A trapped particle with a non-parabolic dispersion

(a) A particle in five dimensions has the energy K + 9r², with ħ = 1 and K = 81p, where p is the size of its momentum. Enclose its lowest level, written 9E₀.
(b) Enclose its lowest level with angular momentum ℓ = 1, written 9E₀. The rest is as in (a).
(c) Enclose its lowest level with angular momentum ℓ = 2, written 9E₀. The rest is as in (a).

Bounds are rounded outwards (lower ones down, upper ones up). Gaps and percentages come from the rounded numbers as printed.

(a) In momentum space the trap acts as the kinetic energy and K as the potential. Renaming p as r and dividing by 9 gives H = −∇² + V. Here V = 9r. The ground state has no node, so work among radial states. Here ∇²ψ = ψ″ + 4ψ′/r, with weight r⁴.

For real W(r), integrating ‖ψ′ + Wψ‖² by parts gives H = A†A + U, with A = d/dr + W and U = V + div W − W², where div W = W′ + 4W/r (it is enough to treat ψ that vanish near r = 0). As A†A ≥ 0, E₀ ≥ inf U, and a number lies under U if the difference can be written with no negative term.

With W = a, U = 9r − a² + 4a/r, and inf U is largest near a = 2.08. For W = 2,
  div W = 8/r and W² = 4
  U = 9r − 4 + 8/r
  r(U − 103/8) = 9r² − 135r/8 + 8 = 9(r − 15/16)² + 23/256 ≥ 0
so E₀ ≥ 103/8 = 12.875.

Upper bound. The mean energy of any trial state is at least E₀. The state ψ = e^(−a²r²/2) has ⟨rⁿ⁺²⟩/⟨rⁿ⟩ = (n + 5)/(2a²) and ⟨r⟩ = 8/(3√π·a), and kinetic energy 5a²/2. So ⟨H⟩ = 5a²/2 + 24/(√π·a), which has a minimum near a = 1.39, and a = 7/5 gives E₀ ≤ 49/10 + 120/(7√π) < 14.572.

So 12.875 ≤ E₀ ≤ 14.572, a gap of 12% of the zero-point energy. Numerically (uncertified) E₀ ≈ 14.5433. On the same scale the lower bound misses it by 11%, and the upper by 0.20%.

(b) Here V = 9r. Writing ψ = rYf(r), with Y a spherical harmonic, makes f a radial function in 7 dimensions, with ∇²f = f″ + 6f′/r and weight r⁶.

For real W(r), integrating ‖f′ + Wf‖² by parts gives H = A†A + U, with A = d/dr + W and U = V + div W − W², where div W = W′ + 6W/r (it is enough to treat f that vanish near r = 0).

With W = a, U = 9r − a² + 6a/r, and inf U is largest near a = 2.38. For W = 5/2,
  div W = 15/r and W² = 25/4
  U = 9r − 25/4 + 15/r
  r(U − 339/20) = 9r² − 116r/5 + 15 = 9(r − 58/45)² + 11/225 ≥ 0
so E₀ ≥ 339/20 = 16.95.

Upper bound. The state f = e^(−a²r²/2) has ⟨rⁿ⁺²⟩/⟨rⁿ⟩ = (n + 7)/(2a²) and ⟨r⟩ = 16/(5√π·a), and kinetic energy 7a²/2. So ⟨H⟩ = 7a²/2 + 144/(5√π·a), which has a minimum near a = 1.32, and a = 4/3 gives E₀ ≤ 56/9 + 108/(5√π) < 18.41.

So 16.95 ≤ E₀ ≤ 18.41, a gap of 7.9% of the height above the bottom of the well. Numerically (uncertified) E₀ ≈ 18.381. On the same scale the lower bound misses it by 7.8%, and the upper by 0.16%.

(c) Here V = 9r. Writing ψ = r²Yf(r), with Y a spherical harmonic, makes f a radial function in 9 dimensions, with ∇²f = f″ + 8f′/r and weight r⁸.

For real W(r), integrating ‖f′ + Wf‖² by parts gives H = A†A + U, with A = d/dr + W and U = V + div W − W², where div W = W′ + 8W/r (it is enough to treat f that vanish near r = 0).

With W = a, U = 9r − a² + 8a/r, and inf U is largest near a = 2.62. For W = 5/2,
  div W = 20/r and W² = 25/4
  U = 9r − 25/4 + 20/r
  r(U − 41/2) = 9r² − 107r/4 + 20 = 9(r − 107/72)² + 71/576 ≥ 0
so E₀ ≥ 41/2 = 20.5.

Upper bound. The state f = e^(−a²r²/2) has ⟨rⁿ⁺²⟩/⟨rⁿ⟩ = (n + 9)/(2a²) and ⟨r⟩ = 128/(35√π·a), and kinetic energy 9a²/2. So ⟨H⟩ = 9a²/2 + 1152/(35√π·a), which has a minimum near a = 1.27, and a = 5/4 gives E₀ ≤ 225/32 + 4608/(175√π) < 21.89.

So 20.50 ≤ E₀ ≤ 21.89, a gap of 6.4% of the height above the bottom of the well. Numerically (uncertified) E₀ ≈ 21.854. On the same scale the lower bound misses it by 6.2%, and the upper by 0.16%.